Completing the square for a sech-type well in two-dimensional hyperbolic space

(a) A particle in two-dimensional hyperbolic space of curvature −1 has H = −∇² + V with V = sech⁴r − 12 sech⁶r (ħ²/2m = 1), where r is the distance from a fixed point. E₀ is its lowest energy. Bound E₀ from below by factorizing H, and from above by a trial state.
(b) As in (a), with V = sech⁴r − 20 sech⁶r.
(c) As in (a), with V = sech⁴r − 36 sech⁶r.

Bounds are rounded outwards (lower ones down, upper ones up). Gaps, and the percentages by which bounds miss, come from the rounded numbers as printed.

(a) The ground state has no node, so work among radial states. Here ∇²ψ = ψ″ + ψ′ coth r, with weight sinh r. Put y = sech²r ∈ (0, 1], so that y′ = −2y tanh r, tanh²r = 1 − y and V = y² − 12y³.

For real W(r), integrating ‖ψ′ + Wψ‖² by parts gives H = A†A + U, with A = d/dr + W and U = V + div W − W², where div W = W′ + W coth r. As A†A ≥ 0, E₀ ≥ inf U, and a number lies under U if the difference can be written with no negative term.

With W = ay tanh r, U = −ay + (−a² + 3a + 1)y² + (a² − 12)y³, and inf U is largest near a = 4.20. For W = 4y tanh r,
  div W = 12y² − 4y and W² = 16y² − 16y³
  U = −4y − 3y² + 4y³
  U + 25/8 = 25/8 − 4y − 3y² + 4y³ = (y − 7/8)²(4 + 4y) + (1/16)(1 − y) ≥ 0
so E₀ ≥ −25/8 = −3.125.

With W = (a + by) tanh r, U = a − a² + (a² − 2ab + a − b)y + (2ab − b² + 3b + 1)y² + (b² − 12)y³, and inf U is largest near a = 1.59 and b = 2.67. For W = (8/5 + 8y/3) tanh r,
  div W = 8/5 − 16y/15 + 8y² and W² = 64/25 + 448y/75 − 64y²/45 − 64y³/9
  U = −24/25 − 176y/25 + 469y²/45 − 44y³/9
  U + 5/2 = 77/50 − 176y/25 + 469y²/45 − 44y³/9 = (y − 11/20)²(227/45 − 44y/9) + (253/18000 − 11y/900) ≥ 0
so E₀ ≥ −5/2 = −2.5.

Upper bound. The mean energy of any trial state is at least E₀. The state ψ = (sech r)^a has ⟨yⁿ⁺¹⟩/⟨yⁿ⟩ = (2a + 2n − 1)/(2a + 2n + 1), and kinetic energy 2a²/(2a + 1). So ⟨H⟩ = 2a²/(2a + 1) + (2a − 1)/(2a + 3) − 12(2a − 1)/(2a + 5), which has a minimum near a = 3.30, and a = 3 gives E₀ ≤ 18/7 + 5/9 − 60/11 = −1613/693 < −2.327.

A more flexible state does better. Take ψ = (1 + 2y)φ with φ = sech²r, so that ψ′/φ = (−2 − 8y) tanh r. Averaging over the normalized φ², ⟨yⁿ⁺¹⟩/⟨yⁿ⟩ = (2n + 3)/(2n + 5), so ⟨y⟩ = 3/5, ⟨y²⟩ = 3/7, ⟨y³⟩ = 1/3, ⟨y⁴⟩ = 3/11 and ⟨y⁵⟩ = 3/13. Then
  norm = ⟨1 + 4y + 4y²⟩ = 1 + 12/5 + 12/7 = 179/35
  kinetic = ⟨4 + 28y + 32y² − 64y³⟩ = 4 + 84/5 + 96/7 − 64/3 = 1384/105
  potential = ⟨y² − 8y³ − 44y⁴ − 48y⁵⟩ = 3/7 − 8/3 − 12 − 144/13 = −6911/273
and E₀ ≤ (1384/105 − 6911/273)/(179/35) = −5521/2327 < −2.372.

So −2.500 ≤ E₀ ≤ −2.372, a gap of 4.8% of the binding energy (2.65 below the continuum at 1/4). Numerically (uncertified) E₀ ≈ −2.4033. On the same scale the lower bounds −3.125 and −2.500 miss it by 27% and 3.6%, and the upper bounds −2.327 and −2.372 by 2.9% and 1.2%. In the numerical state, and for the last W, ⟨A†A⟩ makes up 7% of E₀ + 5/2 and ⟨U + 5/2⟩ the other 93%.

(b) Put y = sech²r ∈ (0, 1], so that y′ = −2y tanh r, tanh²r = 1 − y and V = y² − 20y³.

With W = ay tanh r, U = −ay + (−a² + 3a + 1)y² + (a² − 20)y³, and inf U is largest near a = 6.03. For W = 6y tanh r,
  div W = 18y² − 6y and W² = 36y² − 36y³
  U = −6y − 17y² + 16y³
  U + 38/5 = 38/5 − 6y − 17y² + 16y³ = 16y(y − 7/8)² + 11(y − 73/88)² + 107/3520 ≥ 0
so E₀ ≥ −38/5 = −7.6.

With W = (a + by) tanh r, U = a − a² + (a² − 2ab + a − b)y + (2ab − b² + 3b + 1)y² + (b² − 20)y³, and inf U is largest near a = 2.45 and b = 3.61. For W = (37/15 + 18y/5) tanh r,
  div W = 37/15 − 17y/15 + 54y²/5 and W² = 1369/225 + 2627y/225 − 24y²/5 − 324y³/25
  U = −814/225 − 2882y/225 + 83y²/5 − 176y³/25
  U + 103/15 = 731/225 − 2882y/225 + 83y²/5 − 176y³/25 = (1 − y)[(176/25)(y − 239/352)² + 107/31680] ≥ 0
so E₀ ≥ −103/15 > −6.867.

Upper bound. The state ψ = (sech r)^a has ⟨yⁿ⁺¹⟩/⟨yⁿ⟩ = (2a + 2n − 1)/(2a + 2n + 1), and kinetic energy 2a²/(2a + 1). So ⟨H⟩ = 2a²/(2a + 1) + (2a − 1)/(2a + 3) − 20(2a − 1)/(2a + 5), which has a minimum near a = 5.10, and a = 5 gives E₀ ≤ 50/11 + 9/13 − 12 = −967/143 < −6.762.

So −6.867 ≤ E₀ ≤ −6.762, a gap of 1.5% of the binding energy (7.07 below the continuum at 1/4). Numerically (uncertified) E₀ ≈ −6.8170. On the same scale the lower bounds −7.600 and −6.867 miss it by 11% and 0.71%, and the upper by 0.78%. In the numerical state, and for the last W, ⟨A†A⟩ makes up 5% of E₀ + 103/15 and ⟨U + 103/15⟩ the other 95%.

(c) Put y = sech²r ∈ (0, 1], so that y′ = −2y tanh r, tanh²r = 1 − y and V = y² − 36y³.

With W = ay tanh r, U = −ay + (−a² + 3a + 1)y² + (a² − 36)y³, and inf U is largest near a = 8.74. For W = 9y tanh r,
  div W = 27y² − 9y and W² = 81y² − 81y³
  U = −9y − 53y² + 45y³
  U + 147/8 = 147/8 − 9y − 53y² + 45y³ = 45y(y − 7/8)² + (103/4)(y − 27/32)² + 177/4096 ≥ 0
so E₀ ≥ −147/8 = −18.375.

Upper bound. The state ψ = (sech r)^a has ⟨yⁿ⁺¹⟩/⟨yⁿ⟩ = (2a + 2n − 1)/(2a + 2n + 1), and kinetic energy 2a²/(2a + 1). So ⟨H⟩ = 2a²/(2a + 1) + (2a − 1)/(2a + 3) − 36(2a − 1)/(2a + 5), which has a minimum near a = 7.79, and a = 8 gives E₀ ≤ 128/17 + 15/19 − 180/7 = −39331/2261 < −17.395.

So −18.375 ≤ E₀ ≤ −17.395, a gap of 5.6% of the zero-point energy (17.6). Numerically (uncertified) E₀ ≈ −17.4427. On the same scale the lower bound misses it by 5.3%, and the upper by 0.27%. In the numerical state, ⟨A†A⟩ makes up 12% of E₀ + 147/8 and ⟨U + 147/8⟩ the other 88%.